A one-dimensional mixture of three Bose gases and two Fermi gases with contact repulsion

Spinless particles fill an infinite line, with ħ = 1, total density 1 and pair potentials λc δ(x − x′). We bound the ground-state energy per particle, E, at λ = 0.05, 0.1, 0.5 and 10.

Species | Density | Mass | c with A | c with B | c with C | c with D | c with E
A (boson) | 0.1 | 1 | 6 | 4 | 0 | 6 | 4
B (boson) | 0.2 | 1 | 4 | 8 | 2 | 5 | 0
C (boson) | 0.3 | 2 | 0 | 2 | 5 | 5 | 0
D (fermion) | 0.1 | 2 | 6 | 5 | 5 | – | 1
E (fermion) | 0.3 | 0.5 | 4 | 0 | 0 | 1 | –

Bounds on E and e(γ) are rounded outwards (lower ones down, upper ones up). Gaps come from the printed numbers.

A Lieb–Liniger gas of density n, inverse mass μ and coupling g has the energy density μn³e(γ)/2, with γ = g/(μn). Here e rises from γ at weak coupling to π²/3, and is enclosed from its integral equation, at the unrounded γ. The lowest state of any symmetry is bosonic, so this is a lower bound for any set of species that share μ and g. Split H into such pieces, where the μ's of those that hold a species add to at most its 1/mass, and the g's of those that hold a pair to at most its λc. The pieces' energies add to a lower bound. Like fermions never meet, so their coupling counts as ∞.

λ | Piece | n | μ | g | γ | e(γ) ≥ | Energy
0.05 | ABD | 0.4 | 0.16 | 0.14 | 2.19 | 1.113 | 0.00570
0.05 | ADE | 0.5 | 0.022 | 0.05 | 4.55 | 1.689 | 0.00232
0.05 | BCD | 0.6 | 0.19 | 0.1 | 0.877 | 0.5775 | 0.01185
0.05 | AB | 0.3 | 0.34 | 0.06 | 0.588 | 0.4189 | 0.00192
0.05 | AE | 0.4 | 0.016 | 0.05 | 7.81 | 2.128 | 0.00109
0.05 | CD | 0.4 | 0.128 | 0.116 | 2.27 | 1.138 | 0.00466
0.05 | B | 0.2 | 0.31 | 0.1 | 1.61 | 0.9074 | 0.00113
0.05 | C | 0.3 | 0.182 | 0.034 | 0.623 | 0.4389 | 0.00108
0.05 | E | 0.3 | 1.962 | ∞ | ∞ | 3.289 | 0.08712
So E ≥ 0.1168. Unused coupling: AD 0.11, AE 0.1, BD 0.01, CD 0.034.
0.1 | ABD | 0.4 | 0.087 | 0.13 | 3.74 | 1.5283 | 0.00425
0.1 | ADE | 0.5 | 0.038 | 0.1 | 5.26 | 1.8111 | 0.00430
0.1 | BCD | 0.6 | 0.22 | 0.2 | 1.52 | 0.86843 | 0.02063
0.1 | AB | 0.3 | 0.51 | 0.269 | 1.76 | 0.96311 | 0.00663
0.1 | AE | 0.4 | 0.031 | 0.1 | 8.06 | 2.1524 | 0.00214
0.1 | CD | 0.4 | 0.155 | 0.24 | 3.87 | 1.5574 | 0.00772
0.1 | A | 0.1 | 0.334 | 0.001 | 0.0299 | 0.027799 | 5×10⁻⁶
0.1 | B | 0.2 | 0.183 | 0.201 | 5.49 | 1.8461 | 0.00135
0.1 | C | 0.3 | 0.125 | 0.06 | 1.60 | 0.90235 | 0.00152
0.1 | E | 0.3 | 1.931 | ∞ | ∞ | 3.2898 | 0.08576
So E ≥ 0.1343. Unused coupling: AB 0.001, AD 0.37, AE 0.2, BD 0.17, CD 0.06.
0.5 | ADE | 0.5 | 0.095 | 0.5 | 10.5 | 2.346 | 0.0139
0.5 | BCD | 0.6 | 0.36 | 1 | 4.63 | 1.705 | 0.0663
0.5 | AB | 0.3 | 0.5 | 1 | 6.67 | 2.003 | 0.0135
0.5 | AE | 0.4 | 0.405 | 1.5 | 9.26 | 2.255 | 0.0292
0.5 | CD | 0.4 | 0.045 | 0.72 | 40.0 | 2.984 | 0.0043
0.5 | B | 0.2 | 0.14 | 2 | 71.4 | 3.113 | 0.0017
0.5 | C | 0.3 | 0.095 | 0.78 | 27.4 | 2.859 | 0.0037
0.5 | E | 0.3 | 1.5 | ∞ | ∞ | 3.289 | 0.0666
So E ≥ 0.199. Unused coupling: AB 1, AD 2.5, BD 1.5, CD 0.78.
10 | BCD | 0.6 | 0.5 | 20 | 66.7 | 3.101 | 0.1675
10 | AE | 0.4 | 1 | 40 | 100 | 3.162 | 0.1012
10 | B | 0.2 | 0.5 | 60 | 600 | 3.268 | 0.0065
10 | E | 0.3 | 1 | ∞ | ∞ | 3.289 | 0.0444
So E ≥ 0.319. Unused coupling: AA 20, AB 40, AD 60, BD 30, CC 30, CD 30, DE 10.

From above, a group of species shares one Lieb–Liniger wavefunction, with μ averaged over its particles and g over its pairs. Groups that overlap are independent, and add the mean field λc n n′ for each two of their species. Separate domains divide the line; n is then the density inside one, and its energy is weighted by its share.

λ | Group | Domain (share) | n | μ | g | γ | e(γ) ≤ | Energy
0.05 | AB | 1 (1) | 0.3 | 1 | 0.3 | 1.00 | 0.6393 | 0.00863
0.05 | C | 1 (1) | 0.3 | 0.5 | 0.25 | 1.67 | 0.9284 | 0.00627
0.05 | D | 1 (1) | 0.1 | 0.5 | ∞ | ∞ | 3.290 | 0.00082
0.05 | E | 1 (1) | 0.3 | 2 | ∞ | ∞ | 3.290 | 0.08883
Mean field adds 0.02900, so E ≤ 0.1336.
0.1 | AB | 1 (1) | 0.3 | 1 | 0.6 | 2.00 | 1.051 | 0.01419
0.1 | C | 1 (1) | 0.3 | 0.5 | 0.5 | 3.33 | 1.436 | 0.00969
0.1 | D | 1 (1) | 0.1 | 0.5 | ∞ | ∞ | 3.290 | 0.00082
0.1 | E | 1 (1) | 0.3 | 2 | ∞ | ∞ | 3.290 | 0.08883
Mean field adds 0.05800, so E ≤ 0.1716.
0.5 | AB | 1 (0.86) | 15/43 | 1 | 3 | 8.60 | 2.20113 | 0.040177
0.5 | C | 1 (0.86) | 15/43 | 0.5 | 2.5 | 14.3 | 2.54536 | 0.023230
0.5 | E | 1 (0.86) | 15/43 | 2 | ∞ | ∞ | 3.28987 | 0.120101
0.5 | D | 2 (0.14) | 5/7 | 0.5 | ∞ | ∞ | 3.28987 | 0.041963
Mean field adds 0.139535, so E ≤ 0.366.
10 | A | 1 (0.14) | 5/7 | 1 | 60 | 84.0 | 3.139 | 0.0801
10 | BC | 2 (0.74) | 25/37 | 0.7 | 40.4 | 85.4 | 3.142 | 0.2510
10 | E | 2 (0.74) | 15/37 | 2 | ∞ | ∞ | 3.290 | 0.1622
10 | D | 3 (0.12) | 5/6 | 0.5 | ∞ | ∞ | 3.290 | 0.0571
So E ≤ 0.551.

Method | λ = 0.05 | λ = 0.1 | λ = 0.5 | λ = 10
E ≥, pieces of one species (0.04 s per λ) | 0.1007 | 0.1066 | 0.119 | 0.126
E ≥, pieces of up to two species (0.1 s) | 0.1134 | 0.1289 | 0.183 | 0.276
E ≥, pieces of up to three species (0.2 s) | 0.1168 | 0.1343 | 0.199 | 0.319
E ≥, pieces of up to four species (0.2 s) | 0.1168 | 0.1343 | 0.199 | 0.319
E ≥, pieces of up to five species (0.2 s) | 0.1168 | 0.1343 | 0.199 | 0.319
E ≤, all independent | 0.1338 | 0.1727 | 0.450 | 6.727
E ≤, one group | 1.8095 | 1.8095 | 1.810 | 1.810
E ≤, all apart | 0.4627 | 0.5950 | 1.056 | 1.578
E ≤, best grouping | 0.1336 | 0.1716 | 0.366 | 0.551
best gap/upper bound | 13% | 22% | 46% | 42%